A renormalized lower bound for the cluster–Ising chain

Each site n ∈ ℤ has a spin ½, with Pauli matrices Xₙ, Yₙ, Zₙ, and

H = Σₙ [−XₙZₙ₊₁Xₙ₊₂ + YₙYₙ₊₁].

Bound the ground-state energy per site, e, by consistent marginals that a matrix-product tensor compresses.

Bounds are rounded outwards (lower ones down, upper ones up). Gaps come from the printed numbers.

Turning every second spin by π about z makes the summand −XₙZₙ₊₁Xₙ₊₂ − YₙYₙ₊₁, and all below is in that frame. Take the matrix-product state with A(↑) = [[10, 3], [−3, 0]] and A(↓) = [[6, −7], [7, 4]]. On the entries 11, 12, 22 of a symmetric M, its transfer map M → ΣAMAᵀ is [[136, −24, 58], [12, −34, −28], [58, 56, 16]], with leading eigenvalue 159.45. Contracting with the left and right fixed points [[0.711, −0.002], [−0.002, 0.289]] and [[0.711, 0.002], [0.002, 0.289]] (shown rounded) gives ⟨XₙZₙ₊₁Xₙ₊₂⟩ = 0.6026 and ⟨YₙYₙ₊₁⟩ = 0.5843, so e ≤ −1.186. Bond dimension χ = 48 gives e ≤ −1.273. The best product state found has −1.000, which puts the correlation energy at about 0.273. Gaps to −1.273, in brackets below, are fractions of that.

Minimizing the energy over density matrices of a window whose left and right marginals agree gives e ≥ −2.00001 on 3 sites (266%), −1.415 on 4 (52%), −1.415 on 5 (52%), −1.415 on 6 (52%), −1.334 on 7 (22%) and −1.334 on 8 (22%), the last in 9 s.

Beyond six sites, keep only ω = (1⊗W⊗1)ρ(1⊗W⊗1)ᵀ, of side 4χ², where W sends the inner spins to the product of their matrices: ↑↑ → [[91, 30], [−30, −9]], ↑↓ → [[81, −58], [−18, 21]], ↓↑ → [[81, 18], [58, 21]], ↓↓ → [[−13, −70], [70, −33]], and so on. If R and L multiply in one more spin's matrix on the right and on the left, the next length's ω′ ⪰ 0 has tr_right ω′ = (1⊗R)ω(1⊗R)ᵀ and tr_left ω′ = (L⊗1)ω(L⊗1)ᵀ. The state is also averaged over the rotation by π about z, which the six-site ρ must respect. The true state meets all these conditions whatever the tensor, so each entry below is a lower bound on e. A column ends when it stalls, closes the gap or grows costly.

sites | side of ρ | the tensor above | a χ = 3 tensor with energy −1.231 | a χ = 4 tensor with energy −1.256
8 | 256 | −1.336 (23%), 0.08 s | −1.334 (22%), 0.2 s | −1.334 (22%), 2 s
12 | 4096 | −1.331 (21%), 0.1 s | −1.313 (15%), 0.8 s | −1.307 (12%), 9 s
16 | 65536 | −1.330 (21%), 0.2 s | −1.305 (12%), 1 s | −1.291 (6.6%), 13 s
24 | 2²⁴ | not run | −1.304 (11%), 3 s | −1.287 (5.1%), 27 s
32 | 2³² | not run | −1.304 (11%), 4 s | not run

Compression leaves a gap of 0.014 at best in this table, 4.4 times smaller than the 0.061 of eight full sites. A random χ = 2 tensor gives −1.349 (28%) on 12 sites. Altogether −1.287 ≤ e ≤ −1.273. The lower bound comes from the table's entry for 24 sites and χ = 4, and the upper from the state with χ = 48, by separate certificates that are not printed.

uncertified mean, in the turned frame | optimum on 24 sites, χ = 4 | a trial state of large χ
XₙZₙ₊₁Xₙ₊₂ | 0.6423 | 0.6409
YₙYₙ₊₁ | 0.6439 | 0.6321